Cutting an 11-site piece of the triangular lattice into fragments: lower bounds in the extended Hubbard model

The sites, with one orbital each, lie on a triangular grid:

 1   2   3   4   5
   6       7       8
         9  10  11

The 14 nearest-neighbour bonds are 1–2–3–4–5, 9–10–11, 1–6, 2–6, 3–7, 4–7, 5–8, 7–9, 7–10 and 8–11. The Hamiltonian is H = −t Σ hᵢⱼ + U Σ nᵢ↑nᵢ↓ + V Σ (nᵢ − 1)(nⱼ − 1), where hᵢⱼ = Σσ (c†ᵢσ cⱼσ + h.c.) hops along a bond. Here t = 1, U = 8 and V = 1.5 on the bonds, so energies are in units of t.

We bound E₀, the lowest energy of this finite lattice model with six electrons, using interacting pieces of at most six sites.

Bounds are rounded outwards (lower ones down, upper ones up, after a tiny safety margin that can shift even round values). Gaps and percentages come from the printed numbers.

From above, the best determinant found, with Sᶻ = 1, gives −6.483 and a Lanczos vector of spin 1 over 27,225 determinants gives E₀ ≤ −7.880, with a hopping energy of −11.1. For a lower bound, put xᵢ = nᵢ − 1 and qᵢ = xᵢ²/2. Since Σxᵢ = −5, the on-site terms equal 8Σqᵢ − 20, and any multiple μ(Σxᵢ + 5) can be subtracted. If H is cut into pieces, E₀ is at least the sum of their lowest eigenvalues, each taken over all electron numbers N and spins S (Anderson's bound).

Start with the bonds. Each term is shared equally among those of the 14 pieces that contain it. Here μ = −6, which leaves a constant of 10. Like pieces share a row.

piece | how many | N, S | energy ≥
−h₁₂ + 4q₁ + (8/3)q₂ + 3x₁ + 2x₂ + (3/2)x₁x₂ | 5 | 1, 1/2 | −1.848
−h₁₆ + 4(q₁ + q₆) + 3(x₁ + x₆) + (3/2)x₁x₆ | 3 | 1, 1/2 | −2.001
−h₂₃ + (8/3)(q₂ + q₃) + 2(x₂ + x₃) + (3/2)x₂x₃ | 2 | 1, 1/2 | −1.667
−h₃₇ + (8/3)q₃ + 2q₇ + 2x₃ + (3/2)x₇ + (3/2)x₃x₇ | 3 | 2, 0 | −1.667
−h₇₉ + 2q₇ + 4q₉ + (3/2)x₇ + 3x₉ + (3/2)x₇x₉ | 1 | 1, 1/2 | −1.781

So E₀ ≥ 10 − 5×1.848 − 3×2.001 − 2×1.667 − 3×1.667 − 1.781 = −15.359. The pieces' ground states disagree: ⟨q₁⟩ is 0.250 in {1, 6} but 0.291 in {1, 2} (the symmetry-averaged trial state has 0.240). Moving a little of a term to the piece where it contributes the higher energy raises the sum.

The next table tunes the shares, then adds a free-electron piece that spans the whole graph (its minimum is −Σ|one-electron levels|), and then lets overlapping pieces trade terms Sᵢ·Sⱼ, xᵢxⱼ and longer hops that cancel in the sum. Each entry has its own tuned μ. A piece that lies inside a larger one is dropped.

pieces | how many | sites in each | equal | tuned | free piece | trades | gap/hopping energy | seconds
bonds | 14 | 2 | −15.286 | −14.895 | −12.508 | −12.508 | 42% | 1.5
stars (a site and its neighbours) | 8 | 3–5 | −11.957 | −9.322 | −9.222 | −8.803 | 8.3% | 4.6
connected triples | 18 | 3 | −14.299 | −11.109 | −10.054 | −9.527 | 15% | 4.7
connected sets of four | 25 | 4 | −12.647 | −9.599 | −9.430 | −8.838 | 8.6% | 16
bonds with all their neighbours | 9 | 4–6 | −11.243 | −8.592 | −8.592 | −8.358 | 4.3% | 28

For the bonds with all their neighbours, the three steps remove 79%, 0% and 7% of the equal shares' gap.

Here is a whole certificate on the stars, with the shares from the column “free piece” rounded. Here μ = −6.05, which leaves a constant of 10.25. A piece's slack is its mean in the trial state less its bound.

piece | copies | N, S | energy ≥ | slack
−0.9(h₁₂ + h₂₆) − h₁₆ − 0.35h₂₃ + 8(q₁ + q₆) + 7.55q₂ + 1.15q₃ + 6.05(x₁ + x₆) + 5.45x₂ + 0.65x₃ + 1.5(x₁x₂ + x₁x₆ + x₂x₆) + 1.15x₂x₃ | 1 | 2, 0 | −4.668 | 0.064
−0.35h₂₃ − 0.2(h₃₄ + h₃₇) + 0.45q₂ + 3.8q₃ + 0.75q₄ + 0.4q₇ + 0.4(x₂ + x₇) + 2.6x₃ + 0.7x₄ + 0.35x₂x₃ + 0.65x₃x₄ + 0.45x₃x₇ + 0.2x₄x₇ | 1 | 3, 1/2 | −1.065 | 0.182
−0.55h₃₄ − 0.05h₃₇ − 0.25h₄₅ − 0.2h₄₇ + 1.2q₃ + 5.15q₄ + 2.1q₅ + 0.2q₇ + 0.95x₃ + 3.45x₄ + 1.6x₅ + 0.15x₇ + 0.45x₃x₄ − 0.15x₃x₇ + 1.6x₄x₅ + 0.4x₄x₇ | 1 | 2, 0 | −1.466 | 0.194
−0.5h₃₇ − 0.55(h₄₇ + h₇₉) − 0.7h₇,₁₀ + 0.05h₉,₁₀ + 1.85(q₃ + q₁₀) + 1.55q₄ + 6.95q₇ + 3.45q₉ + 1.35x₃ + 1.15x₄ + 5.05x₇ + 2.7x₉ + 1.75x₁₀ + 0.4x₃x₄ + 1.2x₃x₇ + 0.9x₄x₇ + 1.65x₇x₉ + 0.95x₇x₁₀ + x₉x₁₀ | 1 | 3, 1/2 | −2.756 | 0.167
−0.3h₄₅ + 0.55q₄ + 2.35q₅ + 0.4q₈ + 0.35x₄ + 1.55x₅ + 0.5x₈ − 0.1x₄x₅ + 0.65x₅x₈ | 1 | 2, 0 or 2, 1 | −0.561 | 0.073
−0.7h₅₈ − 0.65h₈,₁₁ + 3.55q₅ + 7.35q₈ + 3.2q₁₁ + 2.35(x₅ + x₁₁) + 4.8x₈ + 0.85x₅x₈ + x₈x₁₁ | 1 | 2, 0 | −2.080 | 0.142
−0.25h₇₉ − 0.1h₇,₁₀ − 0.9h₉,₁₀ − 0.4h₁₀,₁₁ + 0.45q₇ + 4.55q₉ + 5.8q₁₀ + 2.95q₁₁ + 0.2x₇ + 3.1x₉ + 3.75x₁₀ + 1.95x₁₁ − 0.15x₇x₉ + 0.55x₇x₁₀ + 0.5x₉x₁₀ + 1.6x₁₀x₁₁ | 1 | 3, 1/2 | −2.134 | 0.178
−0.25h₁₀,₁₁ + 0.25q₈ + 0.35q₁₀ + 1.85q₁₁ + 0.35x₈ + 0.2x₁₀ + 1.2x₁₁ + 0.5x₈x₁₁ − 0.1x₁₀x₁₁ | 1 | 2, 0 or 2, 1 | −0.430 | 0.066
−0.1(h₁₂ + h₂₆) − 0.3(h₂₃ + h₅₈) − 0.25(h₃₄ + h₃₇ + h₄₇) − 0.45h₄₅ − 0.2(h₇₉ + h₇,₁₀) − 0.35(h₈,₁₁ + h₁₀,₁₁) − 0.15h₉,₁₀ + 0.2x₂ + 0.5x₃ + 0.4(x₄ + x₈) + 0.55(x₅ + x₁₁) + 0.25(x₇ + x₉) + 0.35x₁₀ | 1 | free | −4.413 | 0.375

So E₀ ≥ 10.25 − 4.668 − 1.065 − 1.466 − 2.756 − 0.561 − 2.080 − 2.134 − 0.430 − 4.413 = −9.323. The slacks add up to 1.441, which is this certificate's gap up to rounding, and 26% of that lies in the free piece. The best entry in the table of all the cuts gives −8.358 ≤ E₀ ≤ −7.880.